²⁷Al in the d5/2–s1/2 shell model with a Gaussian force

²⁷Al is modelled as five protons and six neutrons outside an inert ¹⁶O core, in the finite basis of the orbits 0d5/2 and 1s1/2 at ε = 0 and 0.9 MeV. They interact only through the force v exp(−r₁₂²/b²), for oscillator orbitals of length b, with v = −30, −30, 6 and 6 MeV in triplet-even, singlet-even, triplet-odd and singlet-odd states. Bound the ground-state energy E, the lowest of 201 levels.

Bounds are rounded outwards (lower ones down, upper ones up). Gaps come from the printed numbers, and each set of other percentages is rounded to sum to 100%.

Diagonal elements of the interaction V, in MeV:
d5/2–d5/2, J = 0…5: −2.31, −1.21, −0.68, −1.12, −0.30, −2.35
d5/2–s1/2, J = 2, 3: −0.76, −2.32 (T = 0) and −1.28, 0.28 (T = 1)
s1/2–s1/2, J = 0, 1: −2.44, −2.44
Between J = 0 pairs in d5/2, s1/2, V ≈ [−2.31, −0.80; −0.80, −2.44].

Average over all determinants of protons (d5/2)⁵, neutrons (d5/2)⁶. Pair counts times means of the unrounded V, isospin 0 then 1, are 17.5·(−1.779) + 37.5·(−0.561) for d5/2–d5/2. With Σε = 0, this centroid gives E ≤ −52.17.

H is the sum over 55 pairs of V + (ε₁ + ε₂)/10, whose lowest eigenvalues, with their (J, T), are at least −3.089 (0, 1), −2.678 (3, 0), −2.496 (1, 0) and −2.353 (5, 0). So E ≥ 55·(−3.089) ≥ −169.90. By Sasaki's bound one pair state holds at most (11 − 1)/2 = 5 pairs, so filling the multiplets gives E ≥ 15·(−3.089) + 35·(−2.678) + 5·(−2.496) ≥ −152.55.

Minimizing ⟨H⟩ over two-body density matrices that obey necessary conditions gives a lower bound. Coupled to good angular momentum, the matrix has 16 entries, with ⟨T²⟩ ≥ 3/4. D, Q and G require ⟨O†O⟩ ≥ 0 for O = aa, a†a† and a†a, and T1 and T2 require ⟨O†O + OO†⟩ ≥ 0 for a†a†a† and a†a†a, in blocks labelled by the rank and isospin of O. Where a row's optimum clearly violates a block not yet imposed, one is named.
conditions | blocks, largest size | E ≥ | gap | violated eigenvalue | time
D | 8, 2 | −169.85 | 2749% | G(1, 0): −12 | 10 ms
DQ | 16, 2 | −69.47 | 319% | G(1, 0): −1.2 | 20 ms
DG | 20, 3 | −62.36 | 147% | Q(3, 0): −0.28 | 30 ms
DQG | 28, 3 | −60.07 | 91% | T2(3/2, 1/2): −0.15 | 40 ms
+T1 | 40, 6 | −60.07 | 91% | T2(3/2, 1/2): −0.15 | 60 ms
+T2 | 55, 18 | −58.04 | 42% | – | 0.1 s
From above, Hartree–Fock (90 ms) gives −55.12 and diagonalization (201 states, 20 ms) gives −56.30. So −58.04 ≤ E ≤ −56.30 MeV, with the lower bound from the +T2 row, whose own certificate isn't printed. Gaps to that upper bound are shares of 4.13 MeV, the trial state's gain below the centroid.

In the trial state, the DQG certificate's squares make up its gap of 3.77 MeV (G 86%, Q 14%). Of its 12 G blocks, these matter most. Listed, from unrounded values, are the lowest eigenvalue at the DQ optimum, the MeV lost if the block is dropped, its squares' value in the trial state, and the main transitions in its leading square.
block | eigenvalue | loss | value | transitions
(1, 0) | −1.18 | 2.2 | 0.46 | 85% d5/2→d5/2, 15% s1/2→s1/2
(3, 0) | −1.00 | 0.68 | 0.83 | 37% d5/2→d5/2, 33% d5/2→s1/2, 30% s1/2→d5/2
(3, 1) | −0.11 | 0.13 | 0.62 | 56% d5/2→d5/2, 24% d5/2→s1/2, 20% s1/2→d5/2
(1, 1) | −0.13 | 0.12 | 0.92 | 54% s1/2→s1/2, 46% d5/2→d5/2
(5, 0) | −0.86 | 0.036 | 0.38 | 100% d5/2→d5/2

The orbits' occupations (uncertified), and the number of pairs in the fullest J = 0 isotriplet, with I the total spin:
optimum | d5/2 | s1/2 | pairs | ⟨I²⟩
DQ | 8.57 | 2.43 | 11.09 | −93.5
DQG | 8.17 | 2.83 | 3.45 | 0.0
+T1 | 8.17 | 2.83 | 3.45 | 0.0
+T2 | 7.80 | 3.20 | 3.08 | 0.1
Hartree–Fock | 7.86 | 3.14 | 2.02 | 16.1
diagonalization | 7.88 | 3.12 | 2.25 | 3.8
The +T2 optimum is still no state, as an odd number of nucleons has ⟨I²⟩ ≥ 3/4.

Neighbouring nuclei, with the same H, have these two lower bounds and upper bound:
nucleus | DQG | +T2, proton number fixed exactly | E ≤
²⁵Al | −45.98 | −42.43 | −40.78
²⁶Al | −53.50 | −50.61 | −48.14
²⁷Al | −60.07 | −57.74 | −56.30
²⁸Al | −65.58 | −63.40 | −62.33
For ²⁷Al itself, fixing the proton number sharpens the result to E ≥ −57.74 MeV. Removing a neutron from ²⁷Al changes E by 5.69 to 9.60 MeV. E(²⁶Al) + E(²⁸Al) − 2E(²⁷Al) is between −1.41 and 5.01, which leaves its sign open.